A donor in an oblate valley and a magnetic field

The masses along x, y and z are 1, 1 and 0.5. In effective atomic units H = ½(p_x + A_x)² + ½(p_y + A_y)² + p_z² − 1/r, with A = 0.1(−y, x, 0) for a field B = 0.2. Enclose E, the second level with L_z = m = −1 and even parity under z → −z, in the 3D continuum.

Bounds are rounded outwards (lower ones down, upper ones up), and each ε up to which W ≥ 0 is proved is rounded down. Gaps and percentages come from the printed numbers.

Without the attraction the spectrum starts at E₀ = 0.1, the lowest Landau level.

Lowering every inverse mass to 1 and dropping the harmonic term leaves a Coulomb level with n = 3, so E ≥ −1/(2·1·3²) − 0.1 ≥ −0.15556.

To prove E ≥ ε, show that H − ε has at most one negative eigenvalue. For a share t of the kinetic energy, write H − ε = [t(p² + λ²)/2 − 1/r] + W. The bracket is diagonal in the Sturmians, which are Coulomb functions with the common exponent λ and ⟨1/r⟩ = 1. Its entries are tλn − 1, with n = radial nodes + ℓ + 1, so only the first few are negative. W is a sum of squares ‖Xψ‖². Projecting each Xψ on a few Sturmians can only lower it, and leaves a finite matrix (Bazley–Fox).

Take t = 1, λ = 0.18 and ε = −0.11621, so that W = 0.005(x² + y²) + 0.5p_z² + 0.00001. Drop the last term, which is positive. Let c₁ to c₈ be ψ's coefficients on (nℓ) = 2p, 3p, 4p, 4f, 5p, 5f, 6p, 6f. The bracket is nonnegative on all others, and on these it gives
  −0.64c₁² − 0.46c₂² − 0.28c₃² − 0.28c₄² − 0.1c₅² − 0.1c₆² + 0.08c₇² + 0.08c₈².
Projected on n ≤ 4, the term in x² + y² adds
  10.29(c₁ − (3/2)c₂ + (3√10/10)c₃ − (2√15/15)c₄ − (√5/10)c₅ + (√30/30)c₆)²
  + 18.00(c₂ − (3√10/5)c₃ + (8√15/105)c₄ + (3√5/5)c₅ − 0.5738c₆ − (2√35/35)c₇ + (2√15/35)c₈)²
  + 9.431(c₃ − (25√2/22)c₅ + (2√14/11)c₇)²
  + 10.78(c₄ − (29√2/44)c₆ + (3/11)c₈)²
  + 1.364(c₅ − (2√7/7)c₇)²
  + 6.313(c₆ − (√2/3)c₈)².
The term in p_z² adds
  0.03429(c₁ + (3/8)c₂ − (√10/10)c₃ − (2√15/5)c₄ − (3√5/40)c₅ − (√30/10)c₆)²
  + 0.03375(c₂ − (√5/5)c₅ − (4√30/15)c₆)².
The sum has the diagonal 9.68, 40.7, 83.2, 14.9, 58.5, 21.9, 7.28, 3.17. Eliminating c₈ down to c₁ gives the pivots 3.17, 6.71, 1.71, 5.10, 1.79, 2.42, −0.558, 4.12. With only one negative pivot, E ≥ −0.11621.

Now every square is projected on n ≤ N + 1 and ℓ ≤ max ℓ + 1. The upper bound is Rayleigh–Ritz's on n ≤ N, with its own λ, and both are checked in interval arithmetic.
N | max ℓ | functions | λ | t | lower | upper | gap/binding | seconds, given λ
3 | 2 | 2 | 0.6 | 0.4 | −0.053 | 0.18 | 3.7 | 0.03
4 | 3 | 4 | 0.65 | 0.32 | −0.032 | 0.127 | 2.5 | 0.04
6 | 5 | 9 | 0.65 | 0.24 | 0.001 | 0.071 | 1.1 | 0.04
8 | 7 | 16 | 0.65 | 0.192 | 0.019 | 0.051 | 0.51 | 0.04
11 | 10 | 30 | 0.8 | 0.125 | 0.0347 | 0.0428 | 0.13 | 0.04
15 | 14 | 56 | 0.8 | 0.12 | 0.03645 | 0.0381 | 0.026 | 0.04
21 | 18 | 108 | 1 | 0.09 | 0.036730 | 0.03706 | 0.0052 | 0.05
29 | 22 | 198 | 1.2 | 0.068 | 0.0367722 | 0.036839 | 0.0011 | 0.1
41 | 28 | 378 | 1.5 | 0.047 | 0.03677921 | 0.0367852 | 9.5e-5 | 0.3
56 | 36 | 684 | 1.5 | 0.047 | 0.03677970 | 0.03677997 | 4.3e-6 | 0.7
The binding energy obeys 0.06322003 ≤ E₀ − E ≤ 0.06322030, and relative gaps use its lower end. The earlier lower bounds fall short of the best upper one by 304% (heaviest mass) and 242% (the worked projection).

At N = 29 and ε = 0.0367722, W = 0.466|p_x − ip_y − 0.1i(x − iy)|² + 0.00034(x² + y²) + 0.966p_z² + 0.0006678. Without the term in |p_x − ip_y − 0.1i(x − iy)|², the bound is −0.27; without x² + y², the bound is 0.0301; without p_z², the bound is −0.12.

Keeping only the lowest angular momenta, at N = 29 and the same λ, with t searched afresh:
max ℓ | its weight in ψ at N = 56 (uncertified) | lower | upper
1 | 0.1668 | −0.029 | 0.130
3 | 0.3686 | 0.003 | 0.090
5 | 0.2573 | 0.022 | 0.064
7 | 0.1226 | 0.0342 | 0.050
9 | 0.0513 | 0.0355 | 0.0427

At N = 29 and λ = 1.2, a small t leaves more Sturmians with tλn < 1, and a large t makes W ≥ 0 fail sooner:
t | 1/(tλ) | W ≥ 0 is proved up to ε = | lower
0.007 | 119 | 0.09356 | none found
0.02 | 41.7 | 0.08160 | none found
0.04 | 20.8 | 0.06320 | 0.0367730
0.068 | 12.3 | 0.03744 | 0.0367722
0.13 | 6.41 | −0.01960 | −0.0197

The best Ritz function's moments (uncertified) are ⟨1/r⟩ ≈ 0.110, ⟨x² + y²⟩ ≈ 19.2, ⟨z²⟩ ≈ 144, ⟨p_x² + p_y²⟩ ≈ 0.229 and ⟨p_z²⟩ ≈ 0.0365.

Other levels, bounded the same way:
sector | level | lower | upper | level − E ≥ | ≤
m = 0, even in z | 1 | −0.378193 | −0.378181 | −0.414973 | −0.414960
m = 0, odd in z | 1 | −0.027138 | −0.027137 | −0.063918 | −0.063916
m = −1, odd in z | 1 | 0.001255 | 0.001263 | −0.035525 | −0.035516
m = −1, even in z | 1 | −0.124247 | −0.124239 | −0.161027 | −0.161018

Varying B:
B | E₀ | binding at least | at most
0.06 | 0.03 | 0.062492 | 0.062494
0.14 | 0.07 | 0.060928 | 0.060930
0.2 | 0.1 | 0.063220 | 0.063221
0.28 | 0.14 | 0.066261 | 0.066298
So the binding energy isn't monotonic in it.